Rotating before bounding: a compass model in a field on a triangle with a tail

Each site has a spin ½ with Pauli matrices X, Y, Z, and a string is a product of these. Enclose the lowest eigenvalue E₀ of
  (a) H = 2Z₁Z₂ + X₁X₃ + Y₂Y₃ + 3Z₃Z₄ − 2X₁ − 2X₂ − X₃ − X₄
  (b) H = −2Z₁Z₂ − 2X₁X₃ − 2Y₂Y₃ − Z₃Z₄ − Y₁ − Y₂ − Y₃ − 2Y₄

Bounds, including intermediate ones, are rounded outwards (lower ones down, upper ones up). Percentages come from the rounded numbers as printed.

(a) A sum Σ aP of mutually anticommuting strings squares to Σ a², so it is at least −√(Σ a²). Splitting the terms into such groups,
  −2X₂ + 2Z₁Z₂ ≥ −√(4 + 4) = −2√2
  X₁X₃ + Y₂Y₃ + 3Z₃Z₄ ≥ −√(1 + 1 + 9) = −√11
  −2X₁ − X₃ − X₄ ≥ −4 (term by term)
and E₀ ≥ −4 − 2√2 − √11 ≥ −10.1451.

A unitary U = exp(iθG/2) keeps the spectrum but changes this bound, so G and θ can be chosen to improve it. A string P that anticommutes with G becomes U†PU = cP + i·sPG, where c = cos θ and s = sin θ. G = X₁Y₃Z₄ with c = 0.96, s = −0.28 sends
  2Z₁Z₂ → 1.92Z₁Z₂ + 0.56Y₁Z₂Y₃Z₄, X₁X₃ → 0.96X₁X₃ + 0.28Z₃Z₄, 3Z₃Z₄ → 2.88Z₃Z₄ − 0.84X₁X₃, −X₃ → −0.96X₃ − 0.28X₁Z₃Z₄, −X₄ → −0.96X₄ + 0.28X₁Y₃Y₄
and gives H′ = 1.92Z₁Z₂ + 0.56Y₁Z₂Y₃Z₄ + 0.12X₁X₃ + 3.16Z₃Z₄ + Y₂Y₃ − 2X₁ − 2X₂ − 0.96X₃ − 0.28X₁Z₃Z₄ − 0.96X₄ + 0.28X₁Y₃Y₄.
G = Z₃Y₄ with c = 0.96, s = 0.28 sends
  0.12X₁X₃ → 0.1152X₁X₃ + 0.0336X₁Y₃Y₄, 3.16Z₃Z₄ → 3.0336Z₃Z₄ + 0.8848X₄, Y₂Y₃ → 0.96Y₂Y₃ − 0.28Y₂X₃Y₄, −0.96X₃ → −0.9216X₃ − 0.2688Y₃Y₄, −0.28X₁Z₃Z₄ → −0.2688X₁Z₃Z₄ − 0.0784X₁X₄, −0.96X₄ → −0.9216X₄ + 0.2688Z₃Z₄, 0.28X₁Y₃Y₄ → 0.2688X₁Y₃Y₄ − 0.0784X₁X₃
and gives H″ = 1.92Z₁Z₂ + 0.56Y₁Z₂Y₃Z₄ + 0.0368X₁X₃ + 0.3024X₁Y₃Y₄ + 3.3024Z₃Z₄ − 0.0368X₄ + 0.96Y₂Y₃ − 0.28Y₂X₃Y₄ − 2X₁ − 2X₂ − 0.9216X₃ − 0.2688Y₃Y₄ − 0.2688X₁Z₃Z₄ − 0.0784X₁X₄.

Grouping again,
  −2X₁ ≥ −2
  −2X₂ + 1.92Z₁Z₂ − 0.28Y₂X₃Y₄ ≥ −2.787
  −0.9216X₃ + 0.96Y₂Y₃ + 3.3024Z₃Z₄ + 0.56Y₁Z₂Y₃Z₄ ≥ −3.605
  0.0368X₁X₃ − 0.2688X₁Z₃Z₄ ≥ −0.272
  −0.0368X₄ − 0.2688Y₃Y₄ ≥ −0.272
  −0.0784X₁X₄ + 0.3024X₁Y₃Y₄ ≥ −0.313
so E₀ ≥ −9.249.

For an upper bound, use the original H and start from the state with X₁ = X₂ = X₃ = X₄ = 1. Apply U in turn for
  G = Y₃Z₄, c₁ = 3/5, s₁ = −4/5
  G = Z₁Y₂, c₂ = 15/17, s₂ = −8/17
  G = Z₃Y₄, c₃ = 24/25, s₃ = −7/25
  G = Z₂Y₃, c₄ = 40/41, s₄ = 9/41
Only products of the fixed strings have nonzero means in the starting state, so ⟨Z₁Z₂⟩ = s₂ = −8/17, ⟨X₁X₃⟩ = c₁c₂c₃c₄ − s₁c₂s₃c₄ = 1056/3485, ⟨Y₂Y₃⟩ = −c₂s₄ = −135/697, ⟨Z₃Z₄⟩ = s₁c₃c₄ + c₁s₃c₄ = −936/1025, ⟨X₁⟩ = c₂ = 15/17, ⟨X₂⟩ = c₂c₄ = 600/697, ⟨X₃⟩ = c₁c₃c₄ − s₁s₃c₄ = 352/1025, ⟨X₄⟩ = c₁c₃ − s₁s₃ = 44/125. This gives ⟨H⟩ = 2·(−8/17) + 1056/3485 − 135/697 + 3·(−936/1025) − 2·(15/17) − 2·(600/697) − 352/1025 − 44/125 ≤ −7.7531.

Hence −9.249 ≤ E₀ ≤ −7.7531, a gap of 19% of the trial energy's depth below the spectrum's mean (at 0). Numerically (uncertified) E₀ ≈ −7.7841, so the lower bound has 98% of the slack.

(b) Grouping the terms,
  −2Z₁Z₂ − 2X₁X₃ − 2Y₂Y₃ ≥ −√(4 + 4 + 4) = −2√3
  −Z₃Z₄ − 2Y₄ ≥ −√(1 + 4) = −√5
  −Y₁ − Y₂ − Y₃ ≥ −3 (term by term)
and E₀ ≥ −3 − 2√3 − √5 ≥ −8.7002.

G = X₁Z₂ with c = 0.96, s = 0.28 sends
  −2Z₁Z₂ → −1.92Z₁Z₂ + 0.56Y₁, −2Y₂Y₃ → −1.92Y₂Y₃ + 0.56X₁X₂Y₃, −Y₁ → −0.96Y₁ − 0.28Z₁Z₂, −Y₂ → −0.96Y₂ + 0.28X₁X₂
and gives H′ = −2.2Z₁Z₂ − 0.4Y₁ − 2X₁X₃ − 1.92Y₂Y₃ + 0.56X₁X₂Y₃ − Z₃Z₄ − 0.96Y₂ + 0.28X₁X₂ − Y₃ − 2Y₄.

Grouping again,
  −0.4Y₁ + 0.28X₁X₂ ≥ −0.489
  −2.2Z₁Z₂ − 2X₁X₃ − 1.92Y₂Y₃ ≥ −3.54
  −0.96Y₂ + 0.56X₁X₂Y₃ ≥ −1.112
  −Y₃ ≥ −1
  −Z₃Z₄ − 2Y₄ ≥ −2.237
so E₀ ≥ −8.378.

For an upper bound, use the original H and start from the state with Y₁ = Y₂ = Y₃ = Y₄ = 1. Apply U in turn for
  G = X₁Z₃, c₁ = 15/17, s₁ = 8/17
  G = Z₁X₂, c₂ = 12/13, s₂ = −5/13
  G = Z₃X₄, c₃ = 40/41, s₃ = −9/41
Then ⟨Z₁Z₂⟩ = −s₂ = 5/13, ⟨X₁X₃⟩ = s₁c₂c₃ = 3840/9061, ⟨Y₂Y₃⟩ = c₁c₂c₃ = 7200/9061, ⟨Z₃Z₄⟩ = −s₃ = 9/41, ⟨Y₁⟩ = c₁c₂ = 180/221, ⟨Y₂⟩ = c₂ = 12/13, ⟨Y₃⟩ = c₁c₃ = 600/697, ⟨Y₄⟩ = c₃ = 40/41. This gives ⟨H⟩ = −2·(5/13) − 2·(3840/9061) − 2·(7200/9061) − 9/41 − 180/221 − 12/13 − 600/697 − 2·(40/41) ≤ −7.9751.

Hence −8.378 ≤ E₀ ≤ −7.9751, a gap of 5.1% of the trial energy's depth below the spectrum's mean (at 0). Numerically E₀ ≈ −7.9965, so the lower bound has 95% of the slack.